Sum-rule bounds on the π polarizability of NHCHCHCHCHCHCHNH

C₆H₈N₂ is the planar all-trans zigzag NH–CH–CH–CH–CH–CH–CH–NH, numbered 1 to 8 in that order. Its chain bonds lie in the yz plane at ±30° to +y, with the even atoms towards +z, and all its angles are 120°, with the zigzag continued by the H on N1 and the H on N8. Its bonds, and their symmetric copies, are N1–C2 = 1.28, C2–C3 = 1.46, C3–C4 = 1.36, C4–C5 = 1.45, N–H = 1.01 and C–H = 1.09 Å. Ĥ is the Coulomb Hamiltonian of 8 π electrons (50 more are frozen) in 8 orbitals: π₁² π₂² π₃² π₄² of Hartree–Fock (RHF) in cc-pVDZ, and the 4 virtual π combinations closest to the STO-3G space. Its rounded integrals define a finite-basis problem, not the continuum one. Energies are in Eh, with totals counted from E(RHF) = −340.719 Eh. The Fock levels are π₁ −0.499 (15% each on C4 and C5), π₂ −0.472 (21% each on C2 and C7), π₃ −0.409 (19% each on N1 and N8), π₄ −0.308 (24% each on C3 and C6), π₅ 0.133 (18% each on C3 and C6), π₆ 0.245 (19% each on C2 and C7), π₇ 0.345 (21% each on C2 and C7) and π₈ 0.408 (21% each on C4 and C5). Percentages are uncertified weights of orbitals on atoms and, below, of vectors in excitations i → a of the RHF determinant (only the largest are listed).

ψ is the lowest of 900 ¹Ag states (in C₂h). An excited state n, at ω above it, has strength s = |⟨n|Y|ψ⟩|², where Y sums the electrons' coordinates. Bound α_yy = 2Σs/ω, and likewise α_zz, in atomic units, from the sums m_k = Σsωᵏ, which are expectation values in ψ, and a sharp floor under ω. Bounds are rounded outwards. Widths are taken from the printed bounds; other table entries, intermediate steps and diagnostics use unrounded values.

Y takes ψ into 864 excited ¹Bu states, as 76% π₄ → π₅ and 9.6% π₃ → π₆. The lowest (20% π₂ → π₅) has ω ≥ Δ = 0.315. Both ψ and Δ come from an untimed diagonalization, and are then verified. The sums are m₀ = 9.84391, m₁ = 3.46582, m₂ = 1.26952 and m₃ = 0.496778. Putting every ω at Δ gives Unsöld's α_yy ≤ 2m₀/Δ = 19.688/0.315 ≈ 62.6. The mean is a₁ = m₁/m₀ = 0.35208, so by convexity α_yy ≥ 19.688/0.35208 ≈ 55.9. With the variance b₁² = m₂/m₀ − a₁² ≈ 0.00501, the worst case is a 2×2 matrix with elements a₁, b₁ and a* that has one level at Δ. That needs a* = 0.315 + 0.00501/(0.35208 − 0.315) ≈ 0.450, so α_yy ≤ 19.688/(0.35208 − 0.00501/0.4500) ≈ 57.8. From m₃ the true element is a₂ ≈ 0.6587, and 19.688/(0.35208 − 0.00501/0.6587) ≈ 57.15 is a lower bound again. In general the sums through m_2k fix k Lanczos steps, and α_yy = 2m₀/(a₁ − b₁²/(a₂ − b₂²/…)). As the derivatives of 1/ω alternate in sign, this is too low when cut off after a_k (Gauss), and too high when closed by the a* that puts a pole at Δ (Radau):
k | a_k | b_k | a* | α_yy ≥ | ≤ | width/middle
1 | 0.3521 | 0.07075 | 0.4500 | 55.9 | 57.8 | 3.3%
2 | 0.6587 | 0.2381 | 0.5868 | 57.15 | 57.38 | 0.40%
3 | 1.042 | 0.3199 | 0.5397 | 57.266 | 57.295 | 0.051%
4 | 1.216 | 0.4218 | 0.5782 | 57.2774 | 57.2817 | 0.0075%

The 4 steps take 7 ms. At k = 2, Gauss puts the rounded strengths 9.391 at 0.337 and 0.453 at 0.674, and Radau 6.627 at 0.315, 3.111 at 0.413 and 0.107 at 0.869. The uncertified spectrum's main lines are 0.487 at 0.316 (20% π₂ → π₅), 8.31 at 0.331 (82% π₄ → π₅) and 0.509 at 0.486 (41% π₄ → π₇). Radau's pole at Δ gives 73% of its bound, but the real level only 5.4% of α_yy. The upper side has 42% of the unrounded slack. The oscillator strengths sum to 2m₁ = 6.93, against 8 active electrons.

Z takes ψ into 864 excited ¹Bu states, as 29% π₁ → π₈, 24% π₂ → π₇ and 19% π₃ → π₆. The lowest (20% π₂ → π₅) has ω ≥ Δ = 0.315. Here m₀ = 2.103, so α_zz ≤ 4.206/0.315 ≈ 13.4, and then:
k | a_k | b_k | a* | α_zz ≥ | ≤ | width/middle
1 | 0.5560 | 0.1293 | 0.3844 | 7.56 | 8.21 | 8.2%
2 | 0.5313 | 0.2236 | 0.6552 | 8.018 | 8.101 | 1.0%
3 | 0.9477 | 0.3642 | 0.7683 | 8.071 | 8.086 | 0.19%

By each table's last row, the difference α_yy − α_zz lies in [49.1914, 49.2107], and its sign is settled at k = 1. At a frequency ν < 0.315, 2/ω becomes 1/(ω − ν) + 1/(ω + ν). At k = 4, the ν² coefficient of α_yy lies in [503.87, 504.51], and α_yy(ν) in:
ν | k = 1 | k = 2 | k = 4
0.095 | [60.3, 63.0] | [62.01, 62.43] | [62.227, 62.241]
0.19 | [78.8, 87.4] | [83.3, 85.5] | [84.28, 84.42]
0.28 | [152, 247] | [182, 229] | [194.9, 203.3]

Changing C2–C3 from 1.46 Å, with new orbitals:
C2–C3 | Δ | m₀ | a₁ | b₁ | α_yy at k = 1 | at k = 4
1.30 Å | 0.297 | 11.22 | 0.3236 | 0.0649 | [69.3, 71.4] | [70.8509, 70.8577]
1.60 Å | 0.333 | 8.903 | 0.3759 | 0.0729 | [47.3, 48.9] | [48.5476, 48.5503]
1.80 Å | 0.355 | 7.985 | 0.4026 | 0.0719 | [39.6, 40.8] | [40.5935, 40.5950]

So α_yy falls at each step from 1.30 Å to 1.80 Å.